Low levels of a sum of two powers, bounded by tangent power laws

In the continuum in three dimensions, H = −∇² + V(r) (ħ = 1, mass ½), with V(r) = r^(3/2) − 1/r. A level (n,ℓ) has n radial nodes and angular momentum ℓ. Bound (0,0), (0,1), (1,1), (2,0), (1,2), (0,4), (2,1), (1,3) and (3,0), with errors relative to each level's kinetic energy.

Bounds are rounded outwards (lower ones down, upper ones up). Errors and gaps come from the printed numbers.

Here V′ = 1/r² + 1.5√r is positive, and V″ = 0.75/√r − 2/r³. If V is a convex function of h(r), each tangent c + a h lies below V and bounds every level from below, by min–max. Concavity gives upper bounds. Any contact radius t is valid. The tables round the best t, and give the tangent's a and c, the level in the potential a h, and the bound that results. Errors are measured from the middle of the node count's intervals, in the last table.

For h = −1/r, rV″ + 2V′ = 3.75√r is positive, so V is convex in h. Then a = 1 + 1.5t^(5/2) and c = 2.5t^(3/2). The Coulomb levels give E ≥ c − 0.25a²/N², with N = n + ℓ + 1. This is best where t³V′ = t + 1.5t^(7/2) equals 2N².
level | N | t | a | c | level of a h | lower | error
(0,0) | 1 | 0.91 | 2.1849 | 2.170 | −1.193 | 0.97 | 41%
(0,1) | 2 | 1.52 | 5.273 | 4.685 | −1.738 | 2.94 | 32%
(1,1) | 3 | 1.97 | 9.171 | 6.913 | −2.336 | 4.57 | 58%
(2,0) | 3 | 1.97 | 9.171 | 6.913 | −2.336 | 4.57 | 80%
(1,2) | 4 | 2.3 | 13.034 | 8.720 | −2.654 | 6.06 | 48%
(0,4) | 5 | 2.7 | 18.968 | 11.091 | −3.598 | 7.49 | 16%
(2,1) | 4 | 2.3 | 13.034 | 8.720 | −2.654 | 6.06 | 70%
(1,3) | 5 | 2.7 | 18.968 | 11.091 | −3.598 | 7.49 | 41%
(3,0) | 4 | 2.3 | 13.034 | 8.720 | −2.654 | 6.06 | 85%

For h = r², rV″ − V′ = −3/r² − 0.75√r is negative, so V is concave in h. Then a = 0.5/t³ + 0.75/√t and c = 0.25t^(3/2) − 1.5/t. The oscillator gives E ≤ c + M√a, with M = 4n + 2ℓ + 3. This is best where t³V′ = t + 1.5t^(7/2) equals 0.5M².
level | M | t | a | c | level of a h | upper | error
(0,0) | 3 | 1.25 | 0.9268 | −0.851 | 2.888 | 2.04 | 28%
(0,1) | 5 | 1.76 | 0.6570 | −0.269 | 4.053 | 3.79 | 10%
(1,1) | 9 | 2.5 | 0.5063 | 0.388 | 6.404 | 6.80 | 13%
(2,0) | 11 | 2.8 | 0.4710 | 0.636 | 7.549 | 8.19 | 17%
(1,2) | 11 | 2.8 | 0.4710 | 0.636 | 7.549 | 8.19 | 9.1%
(0,4) | 11 | 2.8 | 0.4710 | 0.636 | 7.549 | 8.19 | 3.1%
(2,1) | 13 | 3.1 | 0.44275 | 0.881 | 8.650 | 9.54 | 12%
(1,3) | 13 | 3.1 | 0.44275 | 0.881 | 8.650 | 9.54 | 7.3%
(3,0) | 15 | 3.4 | 0.4195 | 1.126 | 9.715 | 10.85 | 15%

For h = r^(3/2), rV″ − V′/2 = −2.5/r² is negative, so V is concave in h. Then a = 2/(3t^(5/2)) + 1 and c = −5/(3t). By scaling, E ≤ c + ε a^(4/7), where ε is a node-count bound for −∇² + r^(3/2).
level | ε | t | a | c | level of a h | upper | error
(0,0) | 2.7081 | 1.21 | 1.414 | −1.377 | 3.301 | 1.93 | 21%
(0,1) | 4.2509 | 1.73 | 1.169 | −0.963 | 4.648 | 3.69 | 5.3%
(1,1) | 6.9661 | 2.5 | 1.0675 | −0.667 | 7.231 | 6.57 | 5.3%
(2,0) | 8.2269 | 2.8 | 1.0508 | −0.595 | 8.463 | 7.87 | 8.6%
(1,2) | 8.3108 | 2.8 | 1.051 | −0.595 | 8.550 | 7.96 | 2.9%
(0,4) | 8.4507 | 2.8 | 1.05082 | −0.5952 | 8.6935 | 8.099 | 0.67%
(2,1) | 9.521 | 3.1 | 1.0394 | −0.538 | 9.734 | 9.20 | 4.3%
(1,3) | 9.6237 | 3.1 | 1.0394 | −0.5376 | 9.8386 | 9.301 | 1.7%
(3,0) | 10.732 | 3.3 | 1.0337 | −0.505 | 10.937 | 10.44 | 6.5%

A validated node count gives the true levels. They are shown with the gap between the best bounds above, the uncertified kinetic energy and mean radius, and the local power 1 + rV″/V′ there:
level | E between | envelope gap | ⟨T⟩ | ⟨r⟩ | power
(0,0) | 1.609 and 1.610 | 62% | 1.55 | 1.11 | 0.65
(0,1) | 3.582 and 3.583 | 37% | 2.03 | 1.67 | 1.11
(1,1) | 6.401 and 6.402 | 63% | 3.15 | 2.34 | 1.32
(2,0) | 7.548 and 7.549 | 88% | 3.73 | 2.59 | 1.35
(1,2) | 7.852 and 7.853 | 51% | 3.70 | 2.67 | 1.36
(0,4) | 8.0740 and 8.0741 | 16% | 3.73 | 2.78 | 1.38
(2,1) | 9.018 and 9.019 | 74% | 4.23 | 2.89 | 1.39
(1,3) | 9.2298 and 9.2299 | 43% | 4.24 | 2.98 | 1.40
(3,0) | 10.130 and 10.131 | 92% | 4.78 | 3.11 | 1.41

Of the eight steps between these levels in order of energy, the envelopes prove (0,0) < (0,1) and (0,1) < (1,1). Convexity in −1/r itself (Baumgartner–Grosse–Martin) puts (2,0) above (1,1), (2,1) above (1,2), (1,3) above (0,4) and (3,0) above (2,1), in fact by 1.1, 1.2, 1.2 and 1.1. Concavity in r² puts (2,0) below (1,2), (1,2) below (0,4) and (2,1) below (1,3), in fact by 0.30, 0.22 and 0.21.